Building a superpotential for a sum of two powers in two dimensions, one function at a time

In the continuum in two dimensions, H = −∇² + V(r) (ħ = 1, mass ½), with V(r) = r³ + 15√r. Bound the lowest level E with m = 0 and with |m| = 2 by factorizing H. Errors are relative to the kinetic energy.

Bounds are rounded outwards (lower ones down, upper ones up). Errors come from the printed numbers, unless stated otherwise.

For m = 0 and any φ(r), let A = d/dr − 1/(2r) + φ. On reduced radial functions H = A†A + L, where L = V + φ′ + φ/r − φ², so E ≥ inf L (Barta), as A†A ≥ 0. If the solution of Au = 0 has a finite norm and energy, it gives the upper bound ⟨L⟩. Maximizing inf L is a convex problem. Of 35 candidate terms, each step adds the one that does best and can be rounded and proved in interval arithmetic, with near ties going to the shorter formula. A few of the others, picked by rank, are compared with it, using unrounded and uncertified optima. The tables give each step's bounds, L at a few radii, and the time to round and prove the lower bound. Errors are measured from the middle of the node count's interval.

1. Alone, √r leaves an error of 21%. Using √(0.1 + r) instead would make it 1.6 times as large, and using r e^(−r) instead would make it 2.0 times as large. With φ = 2.4√r, L = 3.6/√r + 15√r − 5.76r + r³ ≥ 12.92, tightest at r ≈ 0.44. Here u = √r exp(−1.6r^(3/2)).
2. Adding r/√(0.01 + r²) removes 78% of the error. That gain would be 99.6% as large with r e^(−0.5r), under 1% with e^(−r) and under 1% with 1/√r. With φ = 3.06√r − 0.506r/√(0.01 + r²), L = 4.59/√r + 15√r − 9.3636r + r³ − 1.012/√(0.01 + r²) + 3.09672r^(3/2)/√(0.01 + r²) − 0.256036r²/(0.01 + r²) + 0.506r²/(0.01 + r²)^(3/2) ≥ 13.4, tightest at r ≈ 0.15 and 0.62. Here u = √r exp(0.506√(0.01 + r²) − 2.04r^(3/2)).
3. Adding r/(0.04 + r²) removes 22% of the error. That gain would be 86% as large with r e^(−r²), 3.0% with e^(−r) and under 1% with 1/√r. With φ = 3.4√r − 0.86r/√(0.01 + r²) + 0.064r/(0.04 + r²), φ′ = 1.7/√r − 8.6/(1 + 100r²)^(3/2) − 1.6(1 + 5r)(5r − 1)/(1 + 25r²)² and L ≥ 13.43, tightest at r ≈ 0.10, 0.31 and 0.87.

A validated node count gives 13.53415 < E < 13.53416, with a kinetic energy near 2.98.
step | lower | error | upper | error | L(0.04) | L(0.22) | L(0.47) | L(0.81) | L(1) | time
1 | 12.92 | 21% | 13.565 | 1.0% | 20.77 | 13.45 | 12.93 | 13.37 | 13.84 | 9 ms
2 | 13.4 | 4.5% | 13.5381 | 0.13% | 17.02 | 13.43 | 13.41 | 13.43 | 13.55 | 50 ms
3 | 13.43 | 3.5% | 13.5366 | 0.082% | 16.41 | 13.46 | 13.46 | 13.44 | 13.45 | 70 ms

Refitting without one term multiplies the final unrounded error by 7.0 (√r), 2.2 (r/√(0.01 + r²)) and 1.3 (r/(0.04 + r²)).

For |m| = 2, L = V + φ′ + 5φ/r − φ².

1. Alone, √r leaves an error of 12%. Using √(0.2 + r) instead would make it 1.2 times as large, and using r e^(−0.5r) instead would make it 1.2 times as large. With φ = 2.3√r, L = 12.65/√r + 15√r − 5.29r + r³ ≥ 23.3, tightest at r ≈ 1.1. Here u = r^(5/2) exp(−23r^(3/2)/15).
2. Adding r^(3/2) removes 95% of the error. That gain would be 98% as large with r. With φ = 1.58√r + 0.698r^(3/2), L = 8.69/√r + 19.537√r − 2.4964r − 2.20568r² + 0.512796r³ ≥ 24.034, tightest at r ≈ 0.91. Here u = r^(5/2) exp(−79r^(3/2)/75 − 0.2792r^(5/2)).
3. Adding r e^(−5r) removes 90% of the error. That gain would be 87% as large with r e^(−4r²). With φ = 1.586√r + 0.6899r^(3/2) − 1.718r e^(−5r), L = 8.723/√r + 19.48435√r − 2.515396r − 2.1883628r² + 0.52403799r³ − 10.308e^(−5r) + 8.59r e^(−5r) + 5.449496r^(3/2) e^(−5r) + 2.3704964r^(5/2) e^(−5r) − 2.951524r²e^(−10r) ≥ 24.0678, tightest at r ≈ 0.47, 0.87 and 1.5.

A validated node count gives 24.0716234 < E < 24.0716235, with a kinetic energy near 6.61.
step | lower | error | upper | error | L(0.4) | L(0.76) | L(1.1) | L(1.5) | L(2) | time
1 | 23.3 | 12% | 24.21 | 2.1% | 27.44 | 24.01 | 23.31 | 24.14 | 27.58 | 8 ms
2 | 24.034 | 0.57% | 24.07223 | 0.0092% | 24.778 | 24.054 | 24.044 | 24.047 | 24.061 | 20 ms
3 | 24.0678 | 0.058% | 24.071647 | 0.00036% | 24.0729 | 24.0684 | 24.0695 | 24.0679 | 24.1328 | 80 ms

At step 3 the dual optimum (uncertified), the lowest-energy distribution that these terms can't rule out, puts probabilities 0.06, 0.51 and 0.43 at r ≈ 0.46, 0.88 and 1.5. Its ⟨r⟩ ≈ 1.12 and ⟨V⟩ ≈ 17.5 compare with the true 1.12 and 17.5.

These factorizations alone put the excitation energy between 10.53 and 10.65.